Anticommutation bounds for the Kitaev–Heisenberg model on a ring of 15

With Pauli matrices X, Y, Z on 15 sites, H is the sum of
YᵢYⱼ + ZᵢZⱼ on i–j = 1–15, 2–3, 6–7, 8–9
XᵢXⱼ + ZᵢZⱼ on i–j = 4–5, 10–11, 12–13, 14–15
XᵢXⱼ + YᵢYⱼ on i–j = 1–2, 3–4, 5–6, 7–8, 9–10, 11–12, 13–14
Bound its lowest eigenvalue E₀.

Bounds, including those on the stars' eigenvalues, are rounded outwards (lower ones down, upper ones up). Percentages come from the printed bounds.

The 30 terms alone give E₀ ≥ −30×1 = −30. If strings P anticommute in pairs, (Σ cP)² = Σ c². Split H into such groups, and add up their minima:
  Y₁Y₁₅ + X₁₄X₁₅ ≥ −√2
  Z₁Z₁₅ + Y₁Y₂ ≥ −√2
  Y₂Y₃ + X₁X₂ ≥ −√2
  Z₂Z₃ + X₃X₄ ≥ −√2
  Y₆Y₇ + X₇X₈ ≥ −√2
  Z₆Z₇ + X₅X₆ ≥ −√2
  Y₈Y₉ + X₉X₁₀ ≥ −√2
  Z₈Z₉ + Y₇Y₈ ≥ −√2
  X₄X₅ + Y₃Y₄ ≥ −√2
  Z₄Z₅ + Y₅Y₆ ≥ −√2
  X₁₀X₁₁ + Y₉Y₁₀ ≥ −√2
  Z₁₀Z₁₁ + X₁₁X₁₂ ≥ −√2
  X₁₂X₁₃ + Y₁₃Y₁₄ ≥ −√2
  Z₁₂Z₁₃ + Y₁₁Y₁₂ ≥ −√2
  Z₁₄Z₁₅ + X₁₃X₁₄ ≥ −√2
So E₀ ≥ −15×√2 ≥ −21.214.

Or split H into stars, each with half of each of one site's bonds. Their lowest eigenvalues are at least −1.367 for {1…15}, so E₀ ≥ −20.505.

From above, take a stabilizer state with Y₆Y₇ = Z₆Z₇ = Y₈Y₉ = Z₈Z₉ = X₄X₅ = X₁₀X₁₁ = Z₁₀Z₁₁ = X₁₂X₁₃ = Z₁₂Z₁₃ = X₁₄X₁₅ = Z₁₄Z₁₅ = X₁X₂ = Y₁Y₂ = X₃X₄ = −1. The other 16 terms average 0, as each anticommutes with one of these (Y₁Y₁₅ with X₁₄X₁₅, Z₁Z₁₅ with X₁₄X₁₅, Y₂Y₃ with X₁X₂, Z₂Z₃ with X₁X₂, Z₄Z₅ with X₃X₄, Y₃Y₄ with X₄X₅, X₅X₆ with Y₆Y₇, Y₅Y₆ with Z₆Z₇, …). So E₀ ≤ −14×1 = −14.

A Lanczos vector on 32,768 states certifies E₀ ≤ −17.97433. Relative to that upper bound, the groups are 18% off, the stars 14% and the stabilizer state 22%. A moment bound minimizes ⟨H⟩ requiring only ⟨O†O⟩ ≥ 0, for O in the span of 1 and:
  the 45 single Paulis (315 moments after symmetry): no gain over −30
  the 30 terms, knowing only which anticommute (Lovász): E₀ ≥ −21.096, 17% off
  the terms, with their true products (420 moments): E₀ ≥ −21.096, 17% off
  + all strings on a site or bond (2205 moments, 3 s): E₀ ≥ −18.795, 4.6% off
  + products of touching terms (3512 moments, 11 s): E₀ ≥ −18.613, 3.6% off

Uncertified means of each type of term:
term | Lovász | last relaxation | a ground state
YY on 1–15, 2–3, 6–7, … | −0.703 | −0.690 | −0.578
ZZ on 1–15, 2–3, 6–7, … | −0.703 | −0.533 | −0.395
XX on 4–5, 10–11, 12–13, … | −0.703 | −0.692 | −0.626
ZZ on 4–5, 10–11, 12–13, … | −0.703 | −0.539 | −0.433
XX on 1–2, 3–4, 5–6, … | −0.703 | −0.627 | −0.708
YY on 1–2, 3–4, 5–6, … | −0.703 | −0.629 | −0.698